Rydberg blockade on a 13-site patch of the maple-leaf lattice, at detuning Δ = 1

13 atoms sit on a triangular grid of spacing 1 (dots are empty):
 1   2   3   4
   5   .   6
 7   8   9  10
  11  12  13
A radius of 1.9 blockades 36 pairs. No such pair may be doubly excited. In units of half the Rabi frequency, H = −Σ σˣᵢ − Δk on the allowed configurations, where k counts excited atoms and Δ = 1. Bound the lowest energy E₀.

Bounds, including those on Hψ/ψ, ⟨k⟩ and the cliques' levels, are rounded outwards (lower ones down, upper ones up). Widths come from the printed bounds.

Keeping the blockade only inside the cliques {1,2}, {3,4,6}, {5,7,8,11}, {9,10,12,13} enlarges the space, which can only lower the energy. Each clique is then a superatom whose drive grows as √size, with lowest level −(1 + √(1 + 4×4))/2 > −2.562, −(1 + √(1 + 4×3))/2 > −2.303 and −(1 + √(1 + 4×2))/2 = −2, so E₀ ≥ −2×2.562 − 2.303 − 2 = −9.427.

Off-diagonal elements are ≤ 0, so E₀ ≥ min Hψ/ψ for any ψ > 0 (Barta). The N(k) configurations with k excitations leave at most F(k) atoms free to be excited. Take ψ = 0.73ᵏ. Then Hψ/ψ (last column) is lowest for an excited set that leaves the most free:
k | N | such a set | its free atoms | F | −k/0.73 − k − 0.73F ≥
0 | 1 | {} | {1…13} | 13 | −9.49
1 | 13 | {1} | {3,4,6,8…13} | 9 | −8.94
2 | 42 | {1,3} | {8,10,11,12,13} | 5 | −8.39
3 | 36 | {1,3,10} | {8,11} | 2 | −8.57
4 | 7 | {1,3,8,10} | {} | 0 | −9.48
So this ψ gives E₀ ≥ −9.49. From above, ψ = 0.75ᵏ weights the rows by N×0.5625ᵏ ≈ 1, 7.31, 13.3, 6.41, 0.701. The unrounded weights give ⟨k⟩ ≥ 1.9476, so E₀ ≤ −(1 + 2/0.75)⟨k⟩ ≤ −7.14.

Now let ψ be any function of k. Barta gives E₀ ≥ −8.69 if every ratio r(k) = ψ(k+1)/ψ(k) has F(k)r(k) ≤ 8.69 − k − k/r(k−1). Rounding each down:
  r(0) = 8.69/13 → 0.668
  r(1) = (8.69 − 1 − 1/0.668)/9 → 0.688
  r(2) = (8.69 − 2 − 2/0.688)/5 → 0.756
  r(3) = (8.69 − 3 − 3/0.756)/2 → 0.86
and finally 8.69 − 4 − 4/0.86 ≈ 0.039 ≥ 0. This is a tridiagonal eigenproblem with squared off-diagonals (k+1)F(k) = 13, 18, 15, 8. Rayleigh's upper bound replaces F(k) by its mean (k+1)N(k+1)/N(k), giving 13, 2²×42/13 ≈ 12.9, 3²×36/42 ≈ 7.71, 4²×7/36 ≈ 3.11.

Or each excited atom brings its own factor:
atoms | neighbours | factor | true occupation ≈
1, 4 | 1: {2,5,7} | 0.86 | 0.37
2, 3 | 2: {1,3,5,6,8} | 0.86 | 0.22
7, 10 | 7: {1,5,8,11,12} | 0.71 | 0.13
11, 13 | 11: {5,7,8,9,12} | 0.71 | 0.37
12 | 12: {7…11,13} | 0.49 | 0.03
5, 6 | 5: {1,2,3,7,8,9,11} | 0.49 | 0.02
8, 9 | 8: {2,5,6,7,9,11,12,13} | 0.71 | 0.05
Of the 99 configurations, none is worse than the first of these three:
  none excited, all free: −4×0.86 − 3×0.49 − 6×0.71 ≥ −9.170
  {1,3,11,13} excited, none free: −4 − 2/0.86 − 2/0.71 ≥ −9.143
  {1,3,10,11} excited, none free: −4 − 2/0.86 − 2/0.71 ≥ −9.143
So E₀ ≥ −9.170, against −9.49 with one factor.

Barta's and Rayleigh's bounds, each optimized separately, with parameters counted after symmetry and widths relative to the 3.609 that driving provably gains below −4:
  ψ(k), from the two tridiagonal eigenvalues (4 parameters): [−8.6833, −7.2472], 40%
  a factor per excited atom (7 parameters): [−9.1508, −7.5145], 45%
  × a function of k (10 parameters): [−8.3257, −7.5411], 22%
  × a factor per free atom (17 parameters): [−7.8127, −7.5974], 6.0%
  × pair factors at distance 2 in the blockade graph (33 parameters): [−7.6720, −7.6059], 1.8%
  eigenvector (all 99 configurations): [−7.6091, −7.6090]

Elsewhere ψ(k) gives [−2.70, −2.49] at Δ = −4, [−6.63, −5.55] at Δ = 0, [−11.33, −9.78] at Δ = 2 and [−80.40, −80.15] at Δ = 20. For large Δ the ends approach −4Δ − 8/Δ and −4Δ − 3.11/Δ.